Error bounds on the quadrupole moment Θ_zz of HBPH

HBPH is linear, in the order H–B–P–H′ along z. It has B–H = 1.18 Å, B–P = 1.64 Å and P–H′ = 1.39 Å. Ĥ is the Coulomb Hamiltonian of 8 electrons (14 more are frozen) in 9 orbitals: 6σ² 7σ² 2π⁴ of Hartree–Fock (RHF) in cc-pVDZ, and the 5 virtual combinations closest to the STO-3G space. Its rounded integrals define a finite-basis problem, not the continuum one. Energies are in mEh, with totals counted from E(RHF) = −366.473 Eh. The Fock levels are 6σ −660 (31% on B), 7σ −572 (38% on B), 2π −337 (70% on P), 8σ 219, 3π 239 (70% on B), 9σ 572 (40% on B) and 10σ 963 (42% on B). Percentages are uncertified weights of orbitals on atoms and, below, of vectors in excitations i → a of the RHF determinant (only the largest are listed).

ψ is the lowest of 1436 ¹A₁ states (in C₂v), and A is the quadrupole moment Θ_zz, ½Σq(3z² − r²) over all charges q, about the centre of nuclear charge (in ea₀²). Operators are projected on these states. Enclose ⟨A⟩ in ψ from the means E, a and standard deviations σ, Δ of Ĥ, A in trial states φ: configuration interaction with at most a given number of unpaired electrons, the seniority. A sharp floor under the second level may be used. Bounds are rounded outwards. Widths are taken from the printed bounds; other table entries, intermediate steps and diagnostics use unrounded values.

As an exception, ratios quoted in the text come from the printed numbers. Bounds on sin θ are rounded up, and the worst-case cos θ down.

The one-electron matrix of A has the rounded eigenvalues −22.26, −12.04, −8.7, −4.4 (×2), −2.15, −1.47, 0.64 (×2), and the nuclei and frozen electrons add 46.90. Filling the unrounded ones from either end with 4 pairs gives A₋ = −48 ≤ A ≤ A₊ = 42.3. Shell by shell, RHF gives 46.896 (nuclei and frozen electrons) − 2×9.537 (6σ) − 2×10.889 (7σ) − 4×0.012 (2π) ≈ 6.00. The determinant's Δ² = 2×6.29² (7σ → 9σ) + 2×4.55² (6σ → 8σ) + 2×2.78² (6σ → 10σ) + 4×1.69² (2π → 3π) + 2×1.89² (6σ → 9σ) + … ≈ 12.5², and its σ² = 322² is 31% 2π² → 3π², 12% 7σ 2π → 3π 10σ and 7.0% 6σ 7σ → 9σ 10σ. The second ¹A₁ level (92% 2π → 3π), rounded down, is β = 195. A verified Cholesky factorization of Ĥ − β plus a rank-one term proves that only ψ lies below it (this step needs the whole matrix, and is not timed below).

Write ψ = φ cos θ + χ sin θ, with χ ⊥ φ. Any admixture of levels above β adds to the spread of φ's energy, so (Temple, Eckart) tan θ ≤ σ/(β − E), which for seniority 0 is 252.2/(195 + 33.5): at worst, sin θ = 0.7411 and cos θ = 0.6713. If B ⪰ 0 has mean b in φ, Cauchy–Schwarz gives ⟨B⟩ ≥ ⟨ψ|B|φ⟩²/b ≥ (b cos θ − Δ sin θ)²/b for a positive bracket (Weinhold). Here a = 5.80 and Δ = 12.05. For B = A + 48 the bracket is 53.80×0.6713 − 12.05×0.7411 = 27.19, so ⟨A⟩ ≥ −48 + 27.19²/53.80 ≈ −34.3. For B = 42.3 − A the bracket is 36.50×0.6713 − 12.05×0.7411 = 15.57, so ⟨A⟩ ≤ 42.3 − 15.57²/36.50 ≈ 35.7.

The same steps for each trial state, with the milliseconds taken to find it, give:
φ | dimension | ms | E | σ | a | Δ | sin θ ≤ | lower | upper
RHF | 1 | <0.1 | 0.0 | 322 | 6.00 | 12.5 | 0.856 | −42.5 | 40.5
seniority 0 | 126 | 1 | −33.5 | 252 | 5.80 | 12.0 | 0.742 | −34.3 | 35.7
seniority 2 | 546 | 24 | −41.8 | 227 | 5.53 | 11.9 | 0.693 | −30.8 | 33.3
seniority 4 | 1066 | 190 | −78.5 | 50.5 | 5.39 | 11.4 | 0.182 | −0.4 | 10.6
seniority 6 | 1366 | 360 | −79.3 | 25.9 | 5.35 | 11.4 | 0.0940 | 2.7 | 7.8

Every interval contains the RHF value, 5.999, so the direction of the correlation shift is not decided. ⟨A⟩ is positive, as seniority 6 is the first to prove. The width at seniority 6 is 7.8 times 0.651, the distance from RHF's 5.999 to the uncertified true 5.348.

Diagonalization (uncertified) gives E₀ = −79.59 and ⟨A⟩ = 5.348, and locates the slack. For some of the trial states, the table compares the bound on sin θ that an exact E₀ would allow with the true value, and then shows what the error χ is made of and how much it changes ⟨A⟩:
φ | E − E₀ | Eckart's √((E − E₀)/(β − E₀)) | true sin θ | χ | unsigned cosine of χ and (A − a)φ | linear term, sin 2θ ⟨χ, Aφ⟩ | ⟨A⟩ − a
seniority 0 | 46 | 0.41 | 0.20 | 85% doubles | 0.070 | −0.34 | −0.45
seniority 2 | 38 | 0.38 | 0.19 | 92% doubles | 0.011 | −0.047 | −0.18
seniority 4 | 1.1 | 0.063 | 0.023 | 54% triples | 0.070 | −0.037 | −0.037
seniority 6 | 0.25 | 0.030 | 0.010 | 94% quadruples | 0.0024 | −0.00054 | −0.0012

At seniority 2, the bound on sin θ is 3.6 times the truth: it allows for an error only 275 above E₀, while the root-mean-square excitation is 1240. For seniority 2, (A − a)φ is 94% singles and χ mainly doubles, and taking the two as parallel overstates the linear term 91-fold.

With seniority 6's sin θ ≤ 0.0940, other observables are bounded too:
observable | range | RHF | a | Δ | lower | upper
number of promoted electrons, the total occupation of the orbitals that RHF leaves empty | [0, 8] | 0 | 0.14 | 0.525 | 0.05 | 0.31
electron repulsion, Σ1/r_ij over pairs of the 8 active electrons (in Eh) | [7.86, 13.97] | 8.69 | 8.57 | 0.500 | 8.47 | 8.71

Varying B–P, with new orbitals, seniority 6 gives:
B–P | β − E | σ | sin θ ≤ | range | a | Δ | lower | upper
1.40 Å | 358 | 16.8 | 0.0470 | [−42.6, 36.8] | 3.5 | 10.5 | 2.4 | 4.6
1.64 Å | 274 | 25.9 | 0.0940 | [−48, 42.3] | 5.3 | 11.4 | 2.7 | 7.8
1.90 Å | 201 | 27.2 | 0.135 | [−55, 49] | 7.1 | 12.4 | 2.7 | 11.2
2.20 Å | 141 | 24.4 | 0.171 | [−63, 56] | 9 | 13.8 | 2 | 15
2.60 Å | 62 | 25.8 | 0.387 | [−76, 64] | 10 | 15.8 | −14 | 29